Moment hierarchy for the transverse-field Ising ferromagnet on the bilayer J₁–J₂ square lattice, J = (−1, −1, −1), h = 7

Spins 1/2 with Pauli matrices X, Y, Z sit on the infinite bilayer J₁–J₂ square lattice. Its 2D cell has two sites (A1, A2), and A1(1,0) is A1 shifted by (1,0) cells. Each cell's nine bonds form three symmetry classes:
class 1, J₁ = −1: A1–A1(1,0), A1–A1(0,1), A2–A2(1,0), A2–A2(0,1) (in a layer, making separate nets)
class 2, J₂ = −1: A1–A1(1,1), A1–A1(1,−1), A2–A2(1,1), A2–A2(1,−1) (in a layer, making separate nets)
class 3, J₃ = −1: A1–A2 (rungs, making dimers)
H = Σ J ZᵢZⱼ − h Σ Xᵢ counts each bond once, with h = 7. Bound the ground-state energy per site, e.

Bounds and proved ranges are rounded outwards (lower ends down, upper ends up). Gaps and percentages come from the printed numbers.

Let z₁, z₂, z₃ be the means of ⟨ZZ⟩ over each class and x that of ⟨X⟩ over the sites. Then e = −2z₁ − 2z₂ − 0.5 z₃ − 7x. Squares give a first bound. Products are symmetrized, so that anticommuting strings cancel, and a string outside H is bounded by ±1.
Call A1 site 0 and A1(1,0), A1(−1,0), A1(0,1), A1(0,−1), A1(1,1), A1(1,−1), A1(−1,1), A1(−1,−1), A2 sites 1 to 9, with T₁ = Z₀Z₁+Z₀Z₂+Z₀Z₃+Z₀Z₄, T₂ = Z₀Z₅+Z₀Z₆+Z₀Z₇+Z₀Z₈, T₃ = Z₀Z₉ and T₄ = X₀. For V = −1.19 + 0.08 T₁ + 0.08 T₂ + 0.07 T₃ + T₄,
  0 ≤ V² = 1.4161 − 0.1904 T₁ − 0.1904 T₂ − 0.1666 T₃ − 2.38 T₄ + 0.0064 T₁² + 0.0128 T₁T₂ + 0.0112 T₁T₃ + 0.16 T₁T₄ + 0.0064 T₂² + 0.0112 T₂T₃ + 0.16 T₂T₄ + 0.0049 T₃² + 0.14 T₃T₄ + T₄².
On average T₁ = 4z₁, T₂ = 4z₂, T₃ = z₃, T₄ = x, T₁² ≤ 8 + 8z₂, T₁T₂ ≤ 8 + 8z₁, T₁T₃ ≤ 4, T₁T₄ = 0, T₂² ≤ 16, T₂T₃ ≤ 4, T₂T₄ = 0, T₃² = 1, T₃T₄ = 0 and T₄² = 1, so −0.6592 z₁ − 0.7104 z₂ − 0.1666 z₃ − 2.38 x ≥ −2.7666.
Multiplying by 2.815 gives e ≥ −7.78798 + R, with the remainder R = −0.14436 z₁ − 0.00023 z₂ − 0.03103 z₃ − 0.3003 x (rounded away from zero). Since z₁ ≤ 1, z₂ ≤ 1, z₃ ≤ 1 and x ≤ 1, R ≥ −0.47592. So e ≥ −8.2639.

Any state bounds e from above. These repeat a unit along the given cell vectors, perhaps with commuting or disjoint gates on top, so that interval arithmetic can evaluate them on the infinite lattice.
optimized unit | repeated by | e ≤
two unentangled spins | (1,0) (0,1) | −7.2222
two spins with 9 commuting gates exp(−iθSᶻSᶻ), one a bond, in local axes | (1,0) (0,1) | −7.2820
one 16-site cluster | (2,2) (2,−2) | −7.2551
one 16-site cluster joined by four 4-site gates | (2,−2) (1,3) | −7.2737

The matrix ⟨P†Q⟩ over any list of operators is positive semidefinite in every state. A ground state averaged over symmetries keeps its energy, so entries can be equated under translations and 16 point operations, and many vanish or coincide by spin symmetries and time reversal. Optimizing over the remaining entries, or moments, is a semidefinite program, whose dual certificate is verified in interval arithmetic. The list is centred on A1, with 1 included, and reach is the sum of an operator's sites' distances from the centre, in bonds. For example, with A1, A1(1,0), A1(1,1), A2 as sites 0 to 3, the matrix's real part includes
P \ Q | Z₀ | Z₁ | Z₂ | Z₃ | iY₀
Z₀ | 1 | z₁ | z₂ | z₃ | x
Z₁ | z₁ | 1 | z₁ | ⟨Z₁Z₃⟩ | 0
Z₂ | z₂ | z₁ | 1 | ⟨Z₂Z₃⟩ | 0
Z₃ | z₃ | ⟨Z₁Z₃⟩ | ⟨Z₂Z₃⟩ | 1 | 0
iY₀ | x | 0 | 0 | 0 | 1

rung | operators added (how many) | moments | e ≥ | relative gap to −7.2820 | uncertified z₁, z₂, z₃, x | seconds
1 | X, Y, Z to reach 1 (30); H's own bond strings to reach 1 (9) | 36 | −7.4753 | 2.7% | 0.38, 0.38, 0.38, 0.82 | <0.1
2 | X, Y, Z to reach 3 (222); H's own bond strings to reach 4 (101) | 404 | −7.3445 | 0.86% | 0.37, 0.37, 0.36, 0.81 | 0.7
3 | other Pauli strings on bonds to reach 2 (168) | 1167 | −7.3146 | 0.45% | 0.35, 0.34, 0.34, 0.82 | 3
4 | X, Y, Z to reach 5 (606); H's own bond strings to reach 5 (205) | 2413 | −7.3074 | 0.35% | 0.35, 0.34, 0.34, 0.82 | 23

Starting from rung 3's −7.3146, each group of operators is either dropped or extended by one shell, and the extensions' gains were used to choose rung 4:
operators | e ≥ if dropped | next reach (how many) | moments | e ≥ if extended
X, Y, Z | −7.4218 | 4 (390) | 1555 | −7.3096
H's own bond strings | −7.3147 | 5 (205) | 1536 | −7.3146
other Pauli strings on bonds | −7.3445 | 3 (552) | 2713 | −7.3080
Dropping X, Y, Z costs most, 0.1072 or 329% of that rung's gap. Of the extensions that were run, that of other Pauli strings on bonds gains most, 0.0066 or 20% of that rung's gap.

Rung 4 raises the −8.2639 worked out above to −7.3074, with a separate certificate that isn't printed. So −7.3074 ≤ e ≤ −7.2820, which is 0.0598 to 0.0852 below the unentangled state's −7.2222. Quantum Monte Carlo on 968 sites at temperature 1/10 gives an uncertified −7.2902 ± 0.0025. Minimizing and maximizing a mean under rung 3 and e ≤ −7.2820 bounds it too.
symmetry-averaged mean | rung 4, uncertified | best trial state | proved range
z₁ | 0.347 | 0.352 | 0.199 to 0.480
z₂ | 0.342 | 0.348 | 0.190 to 0.477
z₃ | 0.337 | 0.343 | not run
x | 0.823 | 0.816 | 0.734 to 0.915
ZZ on A1–A2(1,0) (2 steps) | 0.306 | not run | 0.129 to 0.460
ZZ on A1–A2(1,1) (2 steps) | 0.304 | not run | 0.128 to 0.458
ZZ on A1–A2(2,0) (3 steps) | 0.296 | not run | 0.118 to 0.456
ZZ on A1–A2(2,1) (3 steps) | 0.295 | not run | not run
ZZ on A1–A2(3,0) (4 steps) | 0.290 | not run | not run

At other values of h, rung 3 and a state with commuting gates, its repeating unit and angles chosen afresh for each row, give these bounds, beside the rung's uncertified means:
h | e ≥ | e ≤ | relative gap | z₁ | z₂ | z₃ | x | ZZ on A1–A2(1,0)
1 | −4.5557 | −4.5555 | 0.0044% | 0.99 | 0.99 | 0.99 | 0.11 | 0.99
3 | −5.0041 | −5.0017 | 0.048% | 0.89 | 0.89 | 0.89 | 0.34 | 0.89
5 | −5.9159 | −5.9031 | 0.22% | 0.68 | 0.67 | 0.67 | 0.58 | 0.67
9 | −9.1598 | −9.1445 | 0.17% | 0.10 | 0.09 | 0.08 | 0.97 | 0.03
11 | −11.1216 | −11.1153 | 0.057% | 0.07 | 0.06 | 0.05 | 0.99 | 0.01
15 | −15.0840 | −15.0819 | 0.014% | 0.04 | 0.04 | 0.04 | 0.99 | 0.01